Is there a complete gap above band 1 of a square lattice with plane group p4mm?

An atom in the infinite continuum has H = −∇² + V with

V = −1.5 (cos x + cos y) + 0.4 (cos 2x + cos 2y) − 0.5 (cos 3x cos y + cos x cos 3y).

Lengths are in units of a/2π and energies of (2πħ/a)²/2m, for a square of side a. Reciprocal vectors G = (h, j) have integer entries, and |G|² = h² + j². Bound Δ = min E₂(k) − max E₁(k), over the whole Brillouin zone of the primitive cell.

Bounds are rounded outwards (lower ones down, upper ones up), and squared distances are rounded up. Percentages and bounds on Δ come from the printed numbers, unless marked “before rounding” or “by slope”.

Term by term V ≥ −(1.5×2 + 0.4×2 + 0.5×2) = −4.8, and subdividing the cell proves V ≥ v = −3.21. Treated as separate oscillators (uncertified), the wells give Δ ≈ 3.1.

well at (in units of π) | per primitive cell | V | curvatures κ | quanta √(2κ) | lowest level
(0, 0) | 1 | −3.20 | 4.90, 4.90 | 3.13, 3.13 | −0.07
(1, 1) | 1 | 2.80 | 1.90, 1.90 | 1.95, 1.95 | 4.75

Symmetry and time reversal leave 1/8 of the zone, a triangle with corners Γ = (0, 0), X = (1/2, 0) and M = (1/2, 1/2), where |k|² ≤ 1/2. Plane waves up to a cutoff give upper bounds. On the rest H(k) ≥ d(G) = (|G| − |k|max)² − 3.21. If every d exceeds 0.2, subtracting Σ V|G⟩⟨G|V/(d − 0.2) over them (Schur) gives a lower matrix, whose levels below 0.2 are lower bounds at every k. Where a coarse search puts the edges, the two matrices give:

G² up to | waves | least d | E₁ at M | E₂ at X
2 | 9 | (√4 − 0.707)² − 3.21 ≈ −1.5 | ≤ −1.12, no lower bound | ≤ 0.11, no lower bound
5 | 21 | (√8 − 0.707)² − 3.21 ≈ 1.3 | [−1.281, −1.224] | [−0.127, −0.101]
13 | 45 | (√16 − 0.707)² − 3.21 ≈ 7.6 | [−1.2379, −1.2338] | [−0.1082, −0.1057]
29 | 97 | (√32 − 0.707)² − 3.21 ≈ 21.3 | [−1.23636, −1.23634] | [−0.10712, −0.10711]

With 97 waves, the symmetry points and corners show that Δ ≤ −0.1 + 1.24 = 1.14:

k | levels for V = 0 | E₁ | E₂
Γ | 0, 1 (×4) | [−1.27, −1.26] | [0.06, 0.07]
X | 1/4 (×2) | [−1.26, −1.25] | [−0.11, −0.10]
M | 1/2 (×4) | [−1.24, −1.23] | [−0.09, −0.08]

In between, use that H(k) − |k|² is affine in k. Cut the domain into six cells and freeze the lowest state of each centre. Its energy is at least E₁ and convex in k, so the corners prove E₁ ≤ −1.21:

corners | top Ritz value there
Γ, (1/4, 0), (1/4, 1/4) | −1.23, −1.24, −1.22
(1/4, 0), (3/8, 1/8), (1/4, 1/4) | −1.24, −1.24, −1.23
(1/4, 0), X, (3/8, 1/8) | −1.24, −1.23, −1.24
(1/4, 1/4), X, (1/2, 1/4) | −1.21, −1.21, −1.22
(1/4, 1/4), (1/2, 1/4), (3/8, 3/8) | −1.23, −1.22, −1.23
(3/8, 3/8), (1/2, 1/4), M | −1.23, −1.22, −1.21

For E₂, cut the domain afresh, and in each cell add to the lower matrix a large multiple of the projector on the centre's lowest state. That has rank one, so the least eigenvalue μ is still at most E₂. For any point c, μ − |k − c|² is concave in k, so its least value at the corners bounds the whole cell. With rounded entries this gives E₂ ≥ −0.14:

corners | μ there | c | squared distance to c | least difference
Γ, (1/4, 0), (1/4, 1/4) | 0.03, −0.04, −0.06 | (0.25, 0.16) | 0.09, 0.03, 0.01 | −0.07
(1/4, 0), (3/8, 1/8), (1/4, 1/4) | −0.04, −0.10, −0.04 | (3/8, 1/8) | 0.04, 0, 0.04 | −0.10
(1/4, 0), X, (3/8, 1/8) | −0.05, −0.13, −0.09 | X | 0.07, 0, 0.04 | −0.13
(1/4, 1/4), X, (1/2, 1/4) | −0.06, −0.12, −0.11 | (0.48, 0.1) | 0.08, 0.02, 0.03 | −0.14
(1/4, 1/4), (1/2, 1/4), (3/8, 3/8) | −0.05, −0.12, −0.08 | (1/2, 1/4) | 0.07, 0, 0.04 | −0.12
(3/8, 3/8), (1/2, 1/4), M | −0.08, −0.11, −0.11 | (0.5, 0.38) | 0.02, 0.02, 0.02 | −0.13

Conversely, E₁ ≥ −1.2363541 at M and E₂ ≤ −0.1071118 at X, so Δ ≤ 1.1292423. The slack is the distance to that, as a share of its size. Now bisect the worst cell repeatedly, each half keeping its parent's bound if that is better. Here the corner values and distances aren't rounded. For comparison, the last column uses only that √(E + 3.21) has slope at most 1 in k, with at least as many cells.

cells | max E₁ ≤ | min E₂ ≥ | Δ ≥ | slack | time | Δ ≥, by slope
1 + 1 | −1.09 | −0.28 | 0.81 | 28% | 11 ms | −1.18
6 + 6 | −1.215 | −0.129 | 1.086 | 3.8% | 76 ms | 0.00
24 + 24 | −1.2351 | −0.1076 | 1.1275 | 0.15% | 0.3 s | 0.59
100 + 100 | −1.2363497 | −0.1071133 | 1.1292364 | 0.00052% | 1.4 s | 0.89

So 1.1292364 ≤ Δ ≤ 1.1292423, and the gap is complete. Before rounding, the cutoff's uncertainty in the two levels behind the upper bound makes up nearly all of this interval. Discarding the cells whose bounds rule them out puts the maximum within 0.099 of M and the minimum within 0.0062 of X, up to symmetry, so the gap is indirect. The oscillator estimate is about 2.7 times the gap.

The same proof at other depths gives:

V scaled by | max E₁ | min E₂ | Δ
0.25 | [0.10, 0.11] | [0.34, 0.35] | [0.23, 0.25]
0.5 | [−0.32, −0.31] | [0.28, 0.29] | [0.59, 0.61]
0.75 | [−0.77, −0.76] | [0.12, 0.13] | [0.88, 0.90]
1 | [−1.2363541, −1.2363497] | [−0.1071133, −0.1071118] | [1.1292364, 1.1292423]